Order of two Bloch levels at Γ in a hexagonal lattice with space group P6₃

A particle in the infinite continuum has H = −∇² + V, with

V = −0.1 C₁ + 0.1 C₂ + 0.1 C₃ + 0.1 C₄
C₁ = cos x + cos y + cos(x − y)
C₂ = [sin x − sin y − sin(x − y)] sin z
C₃ = [sin x − sin y − sin(x − y)] cos z
C₄ = [sin(2x − y) − sin(x − 2y) − sin(x + y)] cos z

The coordinates are the phases bᵢ·r of the cell's reciprocal basis, so ∇² = ∂x² + ∂x∂y + ∂y² + 1.5∂z², with energies in units of ħ²b₁²/2m. Reciprocal vectors G = (h, j, l) have integer entries, and |G|² = h² + hj + j² + 1.5l².

At Bloch vector k = (0, 0, 0), sector A is odd under (x, y, z) → (y, −x + y, z + π). Sector B is even under (y, −x + y, z + π). Bound their lowest levels, E_A and E_B, and Δ = E_B − E_A.

Bounds and percentage ranges are rounded outwards (lower limits down, upper ones up). Percentages and bounds on Δ come from the printed numbers.

Term by term V ≥ −(0.1×3 + 0.1×3 + 0.1×3 + 0.1×3) = −1.2, and subdividing the cell proves V ≥ v = −0.312.

Sector A has symmetrized waves of kinetic energy 1, 1.5, 1.5, …, of which 16 are needed.

function | kinetic energy t | mean square
f₁ = sin x − sin y − sin(x − y) | 1 | 3/2
f₂ = cos z | 1.5 | 1/2
f₃ = sin z | 1.5 | 1/2
f₄ = [cos x + cos y + cos(x − y)] cos z | 2.5 | 3/4
f₅ = [cos x + cos y + cos(x − y)] sin z | 2.5 | 3/4
f₆ = sin(2x − y) − sin(x − 2y) − sin(x + y) | 3 | 3/2
f₇ = sin 2x − sin 2y − sin(2x − 2y) | 4 | 3/2
f₈ = [cos(2x − y) + cos(x − 2y) + cos(x + y)] cos z | 4.5 | 3/4
f₉ = [cos(2x − y) + cos(x − 2y) + cos(x + y)] sin z | 4.5 | 3/4
f₁₀ = [cos 2x + cos 2y + cos(2x − 2y)] cos z | 5.5 | 3/4
f₁₁ = [cos 2x + cos 2y + cos(2x − 2y)] sin z | 5.5 | 3/4
f₁₂ = [sin x − sin y − sin(x − y)] sin 2z | 7 | 3/4
f₁₃ = [sin x − sin y − sin(x − y)] cos 2z | 7 | 3/4
f₁₄ = [cos(3x − y) + cos(2x − 3y) + cos(x + 2y)] cos z | 8.5 | 3/4
f₁₅ = [cos(3x − 2y) + cos(2x + y) + cos(x − 3y)] cos z | 8.5 | 3/4
f₁₆ = [sin(2x − y) − sin(x − 2y) − sin(x + y)] cos 2z | 9 | 3/4

C₁f₁ = −f₁ + (1/2) f₇
C₂f₁ = (3/2) f₃ − f₅ + f₉ − (1/2) f₁₁
C₃f₁ = (3/2) f₂ − f₄ + f₈ − (1/2) f₁₀
C₄f₁ = −(1/2) f₁₄ + (1/2) f₁₅
Vf₁ = 0.1 f₁ + 0.15 f₂ + 0.15 f₃ − 0.1 f₄ − 0.1 f₅ − 0.05 f₇ + 0.1 f₈ + 0.1 f₉ − 0.05 f₁₀ − 0.05 f₁₁ − 0.05 f₁₄ + 0.05 f₁₅
C₁f₂ = f₄
C₂f₂ = (1/2) f₁₂
C₃f₂ = (1/2) f₁ + (1/2) f₁₃
C₄f₂ = (1/2) f₆ + (1/2) f₁₆
Vf₂ = 0.05 f₁ − 0.1 f₄ + 0.05 f₆ + 0.05 f₁₂ + 0.05 f₁₃ + 0.05 f₁₆

So f₁ has energy θ = 1 + 0.1 = 1.1, and squared couplings (after normalization) w₂ = 0.15²/3 = 0.0075, w₃ = 0.15²/3 = 0.0075, w₄ = 0.1²/2 = 0.005, w₅ = 0.1²/2 = 0.005, w₇ = 0.05² = 0.0025, w₈ = 0.1²/2 = 0.005, w₉ = 0.1²/2 = 0.005, w₁₀ = 0.05²/2 = 0.00125, w₁₁ = 0.05²/2 = 0.00125, w₁₄ = 0.05²/2 = 0.00125 and w₁₅ = 0.05²/2 = 0.00125. Orthogonal to f₁ and f₂, H ≥ t + v ≥ 1.5 − 0.312 = 1.188. So E = 1.0261 is a lower bound if the Schur complement of H − E on f₁ and f₂ is nonnegative. Each other function lowers that by at most the product of its couplings over t + v − E, which leaves 3/2 × [[a, b], [b, c]], with
a = 0.0739 − 0.0075/0.1619 − 0.01/1.1619 − 0.0025/2.6619 − 0.01/3.1619 − 0.0025/4.1619 − 0.0025/7.1619 ≥ 0.01391
c = 4739/30000 − 0.005/1.1619 − 0.0025/1.6619 − 0.0025/5.6619 − 0.00125/7.6619 ≥ 0.15155
|b| = |0.05 − 0.005/1.1619| ≤ 0.0457
As a > 0 and ac ≥ b², E_A ≥ 1.0261. From above, f₁ + u f₂ has energy (1.1 + 0.1 u + 0.5 u²)/(1 + (1/3) u²), and u = −0.36 gives E_A ≤ 1.0821.

Sector B starts at t = 0, 1, 2.5, …, of which eleven are needed.

function | t | mean square
g₁ = 1 | 0 | 1
g₂ = cos x + cos y + cos(x − y) | 1 | 3/2
g₃ = [sin x − sin y − sin(x − y)] sin z | 2.5 | 3/4
g₄ = [sin x − sin y − sin(x − y)] cos z | 2.5 | 3/4
g₅ = cos(2x − y) + cos(x − 2y) + cos(x + y) | 3 | 3/2
g₆ = cos 2x + cos 2y + cos(2x − 2y) | 4 | 3/2
g₇ = [sin(2x − y) − sin(x − 2y) − sin(x + y)] cos z | 4.5 | 3/4
g₈ = [sin 2x − sin 2y − sin(2x − 2y)] sin z | 5.5 | 3/4
g₉ = [sin 2x − sin 2y − sin(2x − 2y)] cos z | 5.5 | 3/4
g₁₀ = [sin(3x − y) − sin(2x − 3y) − sin(x + 2y)] cos z | 8.5 | 3/4
g₁₁ = [sin(3x − 2y) − sin(2x + y) − sin(x − 3y)] cos z | 8.5 | 3/4

C₁g₁ = g₂
C₂g₁ = g₃
C₃g₁ = g₄
C₄g₁ = g₇
Vg₁ = −0.1 g₂ + 0.1 g₃ + 0.1 g₄ + 0.1 g₇
C₁g₂ = (3/2) g₁ + g₂ + g₅ + (1/2) g₆
C₂g₂ = −g₃ + (1/2) g₈
C₃g₂ = −g₄ + (1/2) g₉
C₄g₂ = (1/2) g₁₀ + (1/2) g₁₁
Vg₂ = −0.15 g₁ − 0.1 g₂ − 0.1 g₃ − 0.1 g₄ − 0.1 g₅ − 0.05 g₆ + 0.05 g₈ + 0.05 g₉ + 0.05 g₁₀ + 0.05 g₁₁

Here θ = 0, and w₂ = 0.1²×(3/2) = 0.015, w₃ = 0.1²×(3/4) = 0.0075, w₄ = 0.1²×(3/4) = 0.0075 and w₇ = 0.1²×(3/4) = 0.0075. Keeping g₁ and g₂, with E = −0.0236 below 2.5 − 0.312:
a = 0.0236 − 0.015/2.2116 − 0.0075/4.2116 ≥ 0.01503
c = 1.3854 − 0.015/2.2116 − 0.015/2.7116 − 0.00375/3.7116 − 0.00375/5.2116 − 0.00375/8.2116 ≥ 1.37089
|b| = |−0.15 + 0.015/2.2116| ≤ 0.14322
As a > 0 and ac ≥ b², E_B ≥ −0.0236. From above, g₁ + u g₂ has energy (−0.3 u + 1.35 u²)/(1 + 1.5 u²), and u = 0.11 gives E_B ≤ −0.0163.

So far −1.1057 ≤ Δ ≤ −1.0424, which already puts B lower. Now let P project on a sector's n functions of least kinetic energy, listed above or not. Ritz's upper bound ignores the rest. Schur's lower bound keeps the couplings to them, but lowers V to −0.312 among them. Aronszajn's lowers W = V + 0.312 ≥ 0 to WP(PWP)⁻¹PW, and also bounds the second level, which Temple's inequality needs.

sector | n | Ritz (upper) | Schur | Aronszajn | Temple | (upper − best lower)/splitting | time
A | 1 | 1.100 | 1.004 | 1.018 | 0.617 | 7.6% | 5 ms
A | 3 | 1.0655 | 1.0567 | 1.0570 | 1.0135 | 0.79% | 5 ms
A | 7 | 1.0616 | 1.0578 | 1.0579 | 1.0280 | 0.34% | 6 ms
A | 19 | 1.058242 | 1.058211 | 1.058211 | 1.057673 | 0.0029% | 6 ms
A | 43 | 1.05821239 | 1.05821226 | 1.05821226 | 1.05820760 | 1.2×10⁻⁵% | 9 ms
B | 1 | 0.000 | −0.030 | −0.027 | −0.050 | 2.5% | 4 ms
B | 4 | −0.0208 | −0.0228 | −0.0228 | −0.0294 | 0.19% | 4 ms
B | 10 | −0.022581 | −0.022596 | −0.022596 | −0.022699 | 0.0014% | 5 ms

Hence −1.08080839 ≤ Δ ≤ −1.08079326, and B is lower. Among all the levels at this k (uncertified), E_A is band 7 and E_B is band 1.

First-order perturbation theory gives Δ = −1.1. Second order gives 1.1 − 0.015/0.5 − 0.01/1.5 − 0.0025/3 − 0.01/3.5 − 0.0025/4.5 − 0.0025/7.5 ≈ 1.058754 for A, which is provably too high, by about 0.050% of |Δ|. For B it gives 0 − 0.015/1 − 0.015/2.5 − 0.0075/4.5 ≈ −0.022667, which is provably too low, by 0.0065% to 0.0080% of |Δ|.

Against E_B ≈ −0.022595 (from a more precise calculation), at n = 4 the Ritz value, −0.020855, is 0.001740 too high and the Schur bound, −0.022740, is 0.000145 too low. The omitted part of the state has mean kinetic energy 4.4 and mean potential 0.02 (uncertified), where the bound assumes −0.312. Giving every omitted function the least of their kinetic energies, 3, makes the Schur bound −0.023740, which multiplies its error by 7.9. Using the floor −1.2 instead makes the Schur bound −0.023265, which multiplies its error by 4.6.